Proving the ground-state spin of an eight-site piece of the square lattice as a site energy varies

The sites, with one orbital each, lie on a square grid:

 1   2   3
 4   5   6   7
         8

The nine nearest-neighbour bonds are 1–2–3, 4–5–6–7, 1–4, 2–5, 3–6 and 6–8. The Hamiltonian is H = −t Σ hᵢⱼ + Σ εᵢnᵢ + U Σ nᵢ↑nᵢ↓, where hᵢⱼ = Σσ (c†ᵢσ cⱼσ + h.c.) hops along a bond. Here t = 1 and U = 6, so energies are in units of t. The site energy εᵢ is −2 on sites 7 and 8, and 0 elsewhere.

Let H(λ) be this Hamiltonian with the energy of site 1 raised by λ. E(S) is the finite model's lowest energy with eight electrons and total spin S. Which spin is lowest at each point of 2 ≤ λ ≤ 5?

Lower bounds are rounded down, intervals where the spin is proved are rounded inwards, and those that contain a crossing outwards. Percentages come from the printed intervals.

Values on a grid prove nothing in between, but each E is a minimum of functions linear in λ, and so is concave. It therefore lies above the chord through any two lower bounds, between their points, and below the straight line ⟨H(λ)⟩ of any one trial state, whose slope is that state's occupation of the shifted sites. The lower bounds below come from verified Cholesky factorizations (the numbers of multiplets are 1764 for S = 0 and 2352 for S = 1; 16 s in all), and the lines from the lowest state at each point, rounded upwards.

λ | E(0) ≥ | line above E(0) | E(1) ≥ | line above E(1) | other spins ≥
2 | −5.2918 | −7.1606 + 0.9345λ | −5.5016 | −7.3442 + 0.9214λ | −5.0330
3 | −4.3849 | −7.003 + 0.8728λ | −4.6139 | −7.1504 + 0.8456λ | −4.1711
3.8 | −3.9662 | −5.1207 + 0.3039λ | −3.9820 | −6.7082 + 0.7175λ | −3.5787
4 | −3.9129 | −4.8483 + 0.2339λ | −3.8436 | −6.5028 + 0.6649λ | −3.4521
5 | −3.7653 | −4.2505 + 0.0971λ | −3.3759 | −3.8322 + 0.0913λ | −2.9951

The lines above E(0) from λ = 4 and 5 meet at λ ≈ 4.370, at a height of −3.8262. The nearest rival chord, under E(1), is at −3.6706 there and clears both ends too, so S = 0 on that whole interval. Between λ = 3.8 and 4, the chord under E(0) minus the line −6.7082 + 0.7175λ above E(1) goes from 0.0155 to −0.0747, which gives S = 1 from 3.8 up to 3.834. Between λ = 4 and 3.8, the chord under E(1) minus the line −4.8483 + 0.2339λ above E(0) goes from 0.0691 to −0.02252, which gives S = 0 from 4 down to 3.850. The points were chosen one at a time, each near the middle of a long stretch that was still open. Using every interval's chords and the lines from its two ends, they decide this much:

point added | proved | share of the range left open
2 and 5 | S = 1 on (2, 2.5); S = 0 on (4.37, 5) | 62%
3 | S = 1 on (2, 3.42); S = 0 on (4.26, 5) | 28%
4 | S = 1 on (2, 3.63); S = 0 on (3.88, 5) | 8.3%
3.8 | S = 1 on (2, 3.834); S = 0 on (3.842, 5) | 0.27%

The triplet and the singlet cross somewhere in 3.834 ≤ λ ≤ 3.842. At λ = 3.8 their lines' slopes are 0.7175 and 0.3039, so raising λ favours the singlet.